When do the charges 1 and −1 bind the state (0,4,4)?

An electron in ℝ³ has H = −½Δ − 1/r_A + 1/r_B in atomic units, with A and B fixed R apart. In ξ = (r_A+r_B)/R and η = (r_B−r_A)/R, that state has axial angular momentum m = 4, no node in ξ and 4 nodes in η. We enclose the critical distance R* beyond which its energy E is negative.

Bounds are rounded outwards (lower ones down, upper ones up). Gaps and percentages come from the printed bounds, and the last table's shares are rounded down.

Far apart it is A's n = 9 parabolic state with n₁ = 0 and n₂ = 4, and E ≈ −1/162 + 1/R + 54/R², whose first two terms cancel at R = 162. By scaling, a level once bound stays so as R grows. At zero energy, 2r_Ar_B·H splits into X = −∂(ξ²−1)∂ + 16/(ξ²−1) and Y = −∂(1−η²)∂ + 16/(1−η²) − 2Rη. X is the hyperbolic plane's Laplacian, with the spectrum [¼, ∞). So there are infinitely many levels with 4 η nodes if Y's fifth eigenvalue β is under −¼, and none otherwise.
On series Σ (2l+1)uₗPₗ⁽⁴⁾(η) of associated Legendre functions, Y has the form Σ C(l+4,8)[(2l+1)(l²+l−2R)uₗ² + 2R(l+5)(uₗ−uₗ₊₁)²], C being a binomial. Dropping squares lowers every eigenvalue, setting coefficients to zero raises it, and the negative pivots of Gaussian elimination count a form's negative eigenvalues. Forms are shown rounded, but their pivots come from the exact ones.

Take R = 130, and drop the squares that reach l ≥ 16. Y + 0.25 leaves a tail ≥ 12.2 and this matrix:
l | diagonal | to l+1 | pivot
4 | 182.3 | −2340 | 182
5 | 2995 | −23400 | −27050
6 | 24716 | −128700 | 44959
7 | 139219 | −514800 | −229199
8 | 607984 | −1673100 | 1.76×10⁶
9 | 2.207×10⁶ | −4684680 | 620240
10 | 6.953×10⁶ | −11711700 | −2.84×10⁷
11 | 1.957×10⁷ | −26769600 | 2.44×10⁷
12 | 5.027×10⁷ | −56885400 | 2.09×10⁷
13 | 1.196×10⁸ | −113770800 | −3.52×10⁷
14 | 2.668×10⁸ | −216164520 | 6.35×10⁸
15 | 1.699×10⁸ | – | 9.63×10⁷
With 4 negative pivots, β ≥ −0.25, so R* ≥ 130.

Take R = 190, and zero the coefficients with l ≥ 16. Y + 0.25 leaves this matrix:
l | diagonal | to l+1 | pivot
4 | 182.3 | −3420 | 182
5 | 2995 | −34200 | −61183
6 | 24716 | −188100 | 43833
7 | 139219 | −752400 | −667967
8 | 607984 | −2445300 | 1.46×10⁶
9 | 2.207×10⁶ | −6846840 | −1.90×10⁶
10 | 6.953×10⁶ | −17117100 | 3.16×10⁷
11 | 1.957×10⁷ | −39124800 | 1.03×10⁷
12 | 5.027×10⁷ | −83140200 | −9.83×10⁷
13 | 1.196×10⁸ | −166280400 | 1.90×10⁸
14 | 2.668×10⁸ | −315932760 | 1.21×10⁸
15 | 5.629×10⁸ | – | −2.60×10⁸
With 5 negative pivots, β < −0.25, so R* < 190.

With R tuned, longer cuts close in on R*:
Legendre terms | R* ≥ | R* < | gap/R* | time
6 | 74.1 | none | – | 2 ms
9 | 101 | none | – | 2 ms
12 | 136 | 180 | 29% | 2 ms
15 | 149.5 | 154.4 | 3.2% | 3 ms
18 | 153.515 | 153.537 | 0.014% | 3 ms
21 | 153.532655 | 153.532669 | 9.1×10⁻⁶% | 4 ms
The estimate 162 was 5.5% too large. Only the dipole moment matters, so for any pair ±q its critical value is between 390.2 and 390.3 debye, at 2.541746 debye to the atomic unit.

Past 154, separation at E < 0 encloses the energy:
R | E | share of −1/162, at least | large-R series
170 | [−0.000104, −0.000103] | 1.6% | 0.00158
200 | [−0.000641, −0.000640] | 10% | 0.000177
250 | [−0.00162, −0.00161] | 26% | −0.00131
310 | [−0.00250, −0.00249] | 40% | −0.00239
460 | [−0.00377, −0.00376] | 60% | −0.00374
770 | [−0.00479, −0.00478] | 77% | −0.00478